Moments of a positive wave function for a hindered plane rotor

(a) A plane rotor has H = −d²/dθ² + V with V = −16 cos θ, on 2π-periodic functions and in units of its rotational constant. E₀ is its lowest energy. Enclose E₀ by the method of Handy and Bessis, with no trial state.
(b) As in (a), with V = −16 cos θ − (1/2) cos 2θ.
(c) As in (a), with V = −16 cos θ − (9/2) cos 2θ.

Bounds are rounded outwards (lower ones down, upper ones up). Gaps and percentages come from the rounded numbers as printed.

(a) The ground state has no node, so work among states even in θ. With c = cos θ ∈ [−1, 1], V = −16c.

The lowest eigenfunction ψ is positive, so μₙ = (cⁿ, ψ) are moments of a positive measure; set μ₀ = 1. Moving H onto the test function gives Eμₙ = (Hcⁿ, ψ), which fixes each next moment.

Eμ₀ = −16μ₁ gives μ₁ = −E/16. As 1 − c ≥ 0, μ₀ − μ₁ ≥ 0, that is E ≥ −16. As c + 1 ≥ 0, μ₀ + μ₁ ≥ 0, that is E ≤ 16.

Eμ₁ = μ₁ − 16μ₂ gives μ₂ = (E² − E)/256. By Cauchy–Schwarz, μ₀μ₂ − μ₁² ≥ 0, that is E ≤ 0.

Eμ₂ = −2μ₀ + 4μ₂ − 16μ₃ gives μ₃ = (−E³ + 5E² − 4E − 512)/4096. By Cauchy–Schwarz with weight 1 − c, (μ₀ − μ₁)(μ₂ − μ₃) − (μ₁ − μ₂)² ≥ 0, that is −3E³ − 61E² + 320E + 8192 ≥ 0. Its real zeros are near −17.5, −13.9550 and 11.2. It is negative on [−16, −13.96], so E₀ > −13.96. By Cauchy–Schwarz with weight 1 + c, (μ₀ + μ₁)(μ₂ + μ₃) − (μ₁ + μ₂)² ≥ 0, that is −3E³ + 67E² + 192E − 8192 ≥ 0. Its real zero is near −10.198. It is negative on [−10.1, 0], so E₀ < −10.1.

Eμ₃ = −6μ₁ + 9μ₃ − 16μ₄ gives μ₄ = (E⁴ − 14E³ + 49E² + 2012E − 4608)/65536. By Cauchy–Schwarz with weight 1 − c², (μ₀ − μ₂)(μ₂ − μ₄) − (μ₁ − μ₃)² ≥ 0, that is −5E⁵ + 30E⁴ + 2515E³ − 12268E² − 317952E + 917504 ≥ 0. Its real zeros are near −16.9, −13.5952 and 2.76. It is negative on [−13.96, −13.6], so E₀ > −13.6. By Cauchy–Schwarz with weight c², μ₂μ₄ − μ₃² ≥ 0, that is −5E⁵ + 30E⁴ + 979E³ − 1516E² + 512E − 262144 ≥ 0. Its real zeros are near −12.9135, 7.09 and 16.2. It is negative on [−12.91, −10.1], so E₀ < −12.91.

So −13.60 ≤ E₀ ≤ −12.91, a gap of 25% of the zero-point energy (2.76). Numerically (uncertified) E₀ ≈ −13.236. On the same scale the lower bounds −16.00, −13.96 and −13.60 miss it by 100%, 26% and 13%, and the upper bounds 16.00, 0.00, −10.10 and −12.91 by 1059%, 480%, 114% and 12%.

(b) With c = cos θ ∈ [−1, 1], V = −c² − 16c + 1/2.

The lowest eigenfunction ψ is positive, so μₙ = (cⁿ e^c, ψ) are moments of a positive measure; set μ₀ = 1. Moving H onto the test function gives Eμₙ = (H(cⁿ e^c), ψ), which fixes each next moment.

Eμ₀ = −μ₀/2 − 15μ₁ gives μ₁ = (−2E − 1)/30. As 1 − c ≥ 0, μ₀ − μ₁ ≥ 0, that is E ≥ −15.5. As c + 1 ≥ 0, μ₀ + μ₁ ≥ 0, that is E ≤ 14.5.

Eμ₁ = −2μ₀ + μ₁/2 − 13μ₂ gives μ₂ = (4E² − 121)/780. As (c + 1)(1 − c) ≥ 0, μ₀ − μ₂ ≥ 0, that is 901 − 4E² ≥ 0. Its real zeros are near −15.008 and 15.0. It is negative on [−15.5, −15.1], so E₀ > −15.1. By Cauchy–Schwarz, μ₀μ₂ − μ₁² ≥ 0, that is 2E² − 13E − 457 ≥ 0. Its real zeros are near −12.212 and 18.7. It is negative on [−12.2, 14.5], so E₀ < −12.2.

Eμ₂ = −2μ₀ − 4μ₁ + 7μ₂/2 − 11μ₃ gives μ₃ = (−8E³ + 28E² + 658E − 3759)/17160. By Cauchy–Schwarz with weight 1 − c, (μ₀ − μ₁)(μ₂ − μ₃) − (μ₁ − μ₂)² ≥ 0, that is 8E⁴ + 52E³ − 3578E² − 31993E + 85704 ≥ 0. Its real zeros are near −16.6, −13.7437, 2.17 and 21.6. It is negative on [−15.1, −13.75], so E₀ > −13.75. By Cauchy–Schwarz with weight 1 + c, (μ₀ + μ₁)(μ₂ + μ₃) − (μ₁ + μ₂)² ≥ 0, that is 8E⁴ − 364E³ + 2454E² + 61711E − 664604 ≥ 0. Its real zeros are near −13.0923 and 29.4. It is negative on [−13.09, −12.2], so E₀ < −13.09.

So −13.75 ≤ E₀ ≤ −13.09, a gap of 23% of the zero-point energy (2.92). Numerically (uncertified) E₀ ≈ −13.584. On the same scale the lower bounds −15.50, −15.10 and −13.75 miss it by 66%, 52% and 5.7%, and the upper bounds 14.50, −12.20 and −13.09 by 962%, 47% and 17%.

(c) With c = cos θ ∈ [−1, 1], V = −9c² − 16c + 9/2.

The lowest eigenfunction ψ is positive, so μₙ = (cⁿ e^(3c), ψ) are moments of a positive measure; set μ₀ = 1. Moving H onto the test function gives Eμₙ = (H(cⁿ e^(3c)), ψ), which fixes each next moment.

Eμ₀ = −9μ₀/2 − 13μ₁ gives μ₁ = (−2E − 9)/26. As 1 − c ≥ 0, μ₀ − μ₁ ≥ 0, that is E ≥ −17.5. As c + 1 ≥ 0, μ₀ + μ₁ ≥ 0, that is E ≤ 8.5.

Eμ₁ = −6μ₀ − 7μ₁/2 − 7μ₂ gives μ₂ = (4E² + 32E − 249)/364. As (c + 1)(1 − c) ≥ 0, μ₀ − μ₂ ≥ 0, that is −4E² − 32E + 613 ≥ 0. Its real zeros are near −17.0096 and 9.01. It is negative on [−17.5, −17.01], so E₀ > −17.01. By Cauchy–Schwarz, μ₀μ₂ − μ₁² ≥ 0, that is 6E² + 41E − 951 ≥ 0. Its real zeros are near −16.46173 and 9.63. It is negative on [−16.461, 8.5], so E₀ < −16.461.

Eμ₂ = −2μ₀ − 12μ₁ − μ₂/2 − μ₃ gives μ₃ = (−8E³ − 68E² + 1138E + 1817)/728. By Cauchy–Schwarz with weight 1 − c, (μ₀ − μ₁)(μ₂ − μ₃) − (μ₁ − μ₂)² ≥ 0, that is 24E⁴ + 636E³ + 242E² − 70195E − 145576 ≥ 0. Its real zeros are near −17.6, −16.542957, −2.14 and 9.75. It is negative on [−17.01, −16.543], so E₀ > −16.543. By Cauchy–Schwarz with weight 1 + c, (μ₀ + μ₁)(μ₂ + μ₃) − (μ₁ + μ₂)² ≥ 0, that is 24E⁴ − 36E³ − 5246E² + 31893E + 4084 ≥ 0. Its real zeros are near −16.538039, −0.125, 8.40 and 9.77. It is negative on [−16.538, −16.461], so E₀ < −16.538.

Eμ₃ = −6μ₁ − 18μ₂ + 9μ₃/2 + 5μ₄ gives μ₄ = (−16E⁴ − 64E³ + 3176E² − 4976E − 37305)/7280. As (1 − c)⁴ ≥ 0, μ₀ − 4μ₁ + 6μ₂ − 4μ₃ + μ₄ ≥ 0, that is −16E⁴ + 256E³ + 6376E² − 44416E − 122505 ≥ 0. Its real zeros are near −16.542445, −2.16, 8.06 and 26.6. It is negative on [−16.543, −16.5425], so E₀ > −16.5425. By Cauchy–Schwarz with weight 1 − c², (μ₀ − μ₂)(μ₂ − μ₄) − (μ₁ − μ₃)² ≥ 0, that is −96E⁶ − 1552E⁵ + 23136E⁴ + 273320E³ − 1982030E² − 5573913E − 397145 ≥ 0. Its real zeros are near −16.7, −16.542219, −2.20, −0.0732, 9.55 and 9.77. It is negative on [−16.5422, −16.538], so E₀ < −16.5422.

So −16.54250 ≤ E₀ ≤ −16.54220, a gap of 0.0076% of the zero-point energy (3.96). Numerically (uncertified) E₀ ≈ −16.542358. On the same scale the lower bounds −17.50000, −17.01000, −16.54300 and −16.54250 miss it by 24%, 12%, 0.016% and 0.0036%, and the upper bounds 8.50000, −16.46100, −16.53800 and −16.54220 by 632%, 2.1%, 0.11% and 0.0040%.